Thermal magnetization of the spin-½ transverse-field Ising ferromagnet on the chain at T = 2

The infinite chain has a site at each integer. Bonds join sites that differ by 1. Each site has Pauli matrices X, Y, Z, and H is the sum of −XᵢXⱼ over bonds and −3 Zᵢ over sites. Bound ⟨Z₁⟩, where spin 1 is on the site at 0, in any equilibrium state at temperature T = 2 that has all of H's symmetries.

Bounds are rounded outwards (lower ones down, upper ones up), unless marked "about". Gaps come from the printed numbers.

In equilibrium no local operator a can lower the free energy, which gives the energy–entropy balance ⟨a†[H,a]⟩/T ≥ ⟨a†a⟩ ln(⟨a†a⟩/⟨aa†⟩). The right side is convex, and so at least its tangent (1 + t)⟨a†a⟩ − c⟨aa†⟩ whenever c ≥ eᵗ.

Let spins 2, 3 and 4 be those at positions 1, −1 and 2. Then [H, X₁] = −6iY₁ and [H, Z₁] = 2iY₁X₂ + 2iY₁X₃, and so on. Symmetry, with complex conjugation, reduces the averages needed below to m₁ = ⟨Z₁⟩, m₂ = ⟨X₁X₂⟩, m₃ = ⟨Y₁Y₂⟩, m₄ = ⟨Z₁Z₂⟩, m₅ = ⟨Z₁X₂X₃⟩, m₆ = ⟨X₂X₃⟩ and m₇ = ⟨X₁X₂Z₃⟩. Each inequality is scaled to whole numbers.

For a lower bound:
a = X₂ + iY₂ + X₁ + iY₁ has ⟨a†a⟩ = 4 − 4m₁ + 2m₂ + 2m₃, ⟨aa†⟩ = 4 + 4m₁ + 2m₂ + 2m₃ and ⟨a†[H,a]⟩ = −24 + 28m₁ − 4m₂ − 12m₃ − 4m₄ + 4m₅, and with t = −1, c = 3/8 gives −42 + 62m₁ − 5m₂ − 21m₃ − 8m₄ + 8m₅ ≥ 0.
a = X₂ + iY₂ + X₁Z₂ + iY₁Z₂ has ⟨a†a⟩ = 4 − 4m₁ + 2m₂ + 2m₃, ⟨aa†⟩ = 4 + 4m₁ − 2m₂ − 2m₃ and ⟨a†[H,a]⟩ = −20 + 20m₁ − 12m₃ + 4m₆ − 4m₇, and with t = −1, c = 3/8 gives −34 + 46m₁ − 3m₂ − 27m₃ + 8m₆ − 8m₇ ≥ 0.
a = X₂ + iY₂ − X₁ − iY₁ has ⟨a†a⟩ = 4 − 4m₁ − 2m₂ − 2m₃, ⟨aa†⟩ = 4 + 4m₁ − 2m₂ − 2m₃ and ⟨a†[H,a]⟩ = −24 + 20m₁ + 20m₂ + 12m₃ + 4m₄ − 4m₅, and with t = −2, c = 1/7 gives −26 + 23m₁ + 27m₂ + 13m₃ + 7m₄ − 7m₅ ≥ 0.
The positive operator (1 − Z₃)(1 − X₁X₂) gives 1 − m₁ − m₂ + m₇ ≥ 0.
Stationarity, ⟨[H, X₁Y₂]⟩ = 0, gives m₁ − 3m₂ + 3m₃ + m₅ = 0.
Added with weights 5, 3, 6, 22, 35, these make −446 + 599m₁ + m₂ − 3m₃ + 2m₄ + 33m₅ + 24m₆ − 2m₇ ≥ 0. As no m exceeds 1 in size, m₁ ≥ 381/599, about 0.636.

For an upper bound:
a = Z₂ + iX₁Y₂ − iY₁X₂ − Z₁ has ⟨a†a⟩ = 4 + 4m₂ + 4m₃ − 4m₄, ⟨aa†⟩ = 4 − 4m₂ − 4m₃ − 4m₄ and ⟨a†[H,a]⟩ = 8 + 16m₂ + 8m₃ − 8m₄ + 8m₆, and with t = 2, c = 15/2 gives 11 − 17m₂ − 19m₃ − 11m₄ + 2m₆ ≥ 0.
a = X₂ − iY₂ + X₁ − iY₁ has ⟨a†a⟩ = 4 + 4m₁ + 2m₂ + 2m₃, ⟨aa†⟩ = 4 − 4m₁ + 2m₂ + 2m₃ and ⟨a†[H,a]⟩ = 24 + 20m₁ + 20m₂ + 12m₃ − 4m₄ − 4m₅, and with t = 2, c = 15/2 gives 30 − 32m₁ + 19m₂ + 15m₃ − 2m₄ − 2m₅ ≥ 0.
The positive operator (1 − Z₁)(1 − X₂X₃) gives 1 − m₁ + m₅ − m₆ ≥ 0.
The positive operator (1 − Z₃)(1 − Z₁) gives 1 − 2m₁ + m₄ ≥ 0.
Stationarity, ⟨[H, X₁Y₂]⟩ = 0, gives m₁ − 3m₂ + 3m₃ + m₅ = 0.
Added with weights 13, 14, 14, 171, 14, these make 748 − 790m₁ + 3m₂ + 5m₃ + 12m₆ ≥ 0. As no m exceeds 1 in size, m₁ ≤ 384/395, about 0.972.

Imposing this for every a on k connected sites, at 12 equally spaced t up to ±2.75, with stationarity and positive density matrices on k + 1 sites, is a semidefinite program. Gaps are relative to a 14-site cluster's uncertified 0.87.
k | shapes of k sites | unknown averages | m₁ ≥ | m₁ ≤ | gap | time
1 | 1 | 4 | 0.578 | 0.931 | 41% | 0.09 s
2 | 1 | 12 | 0.782 | 0.910 | 15% | 0.1 s
3 | 1 | 37 | 0.828 | 0.891 | 7.2% | 0.9 s
4 | 1 | 123 | 0.848 | 0.882 | 3.9% | 56 s

At k = 3, the range is [−0.975, 0.975] without the balance inequalities, [0.828, 0.975] with only the negative t, [0.560, 0.891] with only the positive t, and [0.821, 0.901] with four t up to ±2.25. Leaving out stationarity gives [0.807, 0.897]. At other temperatures, with the t spaced to suit, it is [0.348, 0.361] at T = 8, [0.598, 0.632] at T = 4, [0.928, 0.970] at T = 1 and [0.964, 0.975] at T = 1/2.